A sum of squares for free fermions on the complete bipartite graph of 2 + 4 sites

The c are fermion operators, and n = c†c. There are N particles. Enclose the lowest eigenvalue E₀ of
  H = −n₁ − n₂ − (3c†₁c₃ + c†₁c₄ + c†₁c₅ + 3c†₁c₆ + c†₂c₃ + 3c†₂c₄ + 3c†₂c₅ + c†₂c₆ + h.c.); N = 2

Bounds are rounded outwards (lower ones down, upper ones up). Unless stated otherwise, percentages come from the rounded numbers as printed.

The aim is to write the energy as a constant plus squares A†A, whose means cannot be negative. H is unchanged by complex conjugation and the site permutations (1 2)(3 4 6 5) and (3 6). Average the ground state over the group that these generate, and write ≃ between operators that then have equal means. Then H ≃ −2n₁ − 24c†₁c₃ − 8c†₁c₄. Take
  A₁ = c₁ + 11c₂ − 17c₄ − c₅ − 2c₆
    A₁†A₁ = n₁ + 121n₂ + 289n₄ + n₅ + 4n₆ + (11c†₁c₂ − 17c†₁c₄ − c†₁c₅ − 2c†₁c₆ − 187c†₂c₄ − 11c†₂c₅ − 22c†₂c₆ + 17c†₄c₅ + 34c†₄c₆ + 2c†₅c₆ + h.c.) ≃ 122n₁ + 294n₃ + 22c†₁c₂ − 400c†₁c₃ − 80c†₁c₄ + 72c†₃c₄ + 34c†₃c₆
  A₂ = 2c†₁ + 3c†₂ + 2c†₃ + 2c†₄ + 2c†₅ + 2c†₆
    A₂†A₂ = 29 − 4n₁ − 9n₂ − 4n₃ − 4n₄ − 4n₅ − 4n₆ − (6c†₁c₂ + 4c†₁c₃ + 4c†₁c₄ + 4c†₁c₅ + 4c†₁c₆ + 6c†₂c₃ + 6c†₂c₄ + 6c†₂c₅ + 6c†₂c₆ + 4c†₃c₄ + 4c†₃c₅ + 4c†₃c₆ + 4c†₄c₅ + 4c†₄c₆ + 4c†₅c₆ + h.c.) ≃ 29 − 13n₁ − 16n₃ − 12c†₁c₂ − 40c†₁c₃ − 40c†₁c₄ − 32c†₃c₄ − 16c†₃c₆
  (Σn − 2) ≃ −2 + 2n₁ + 4n₃, whose mean is 0
Let W = A₁†A₁ + 2A₂†A₂ − 68(Σn − 2), and compare it with the energy term by term:
operator | coefficient in W | in 20H
c†₁c₃ | −400 + 2·(−40) = −480 | −480
c†₁c₄ | −80 + 2·(−40) = −160 | −160
n₁ | 122 + 2·(−13) − 68·2 = −40 | −40
c†₁c₂ | 22 + 2·(−12) = −2 | 0
n₃ | 294 + 2·(−16) − 68·4 = −10 | 0
c†₃c₆ | 34 + 2·(−16) = 2 | 0
c†₃c₄ | 72 + 2·(−32) = 8 | 0
1 | 2·29 − 68·(−2) = 194 | 0
So 20H ≃ W − 194 + 10n₃ + 2c†₁c₂ − 8c†₃c₄ − 2c†₃c₆. As ⟨W⟩ ≥ 0 and products of n's have means in [0, 1] and the other terms in [−½, ½], E₀ ≥ (−194 − 1 − 4 − 1)/20 = −10.

For an upper bound, take the product (unnormalized; a ket lists its sites' occupations, and its own creation operators stand in the order of those sites):
  3|100⟩ + 2|010⟩ + 2|001⟩ on sites 1, 3 and 6, with ⟨c†₁c₃⟩ = ⟨c†₁c₆⟩ = 6/17, ⟨n₁⟩ = 9/17
  3|100⟩ + 2|010⟩ + 2|001⟩ on sites 2, 4 and 5, with ⟨c†₂c₄⟩ = ⟨c†₂c₅⟩ = 6/17, ⟨n₂⟩ = 9/17
The blocks are created one after another. Between two of them, hopping has mean 0, and densities are independent. This gives −24·(6/17) = −144/17 from the hopping and −2·(9/17) = −18/17 from the site terms. So ⟨H⟩ = −162/17 ≤ −9.5294.

Hence −10 ≤ E₀ ≤ −9.5294, a gap of 5.6% of the energy that the trial state gains by hopping (8.471). Numerically (uncertified) E₀ ≈ −9.5512, so the lower bound has 95% of the slack. Of the unrounded lower bound's slack in the ground state, in shares rounded to add up, the squares in turn hold 3%, 12%, and the leftover terms 85%.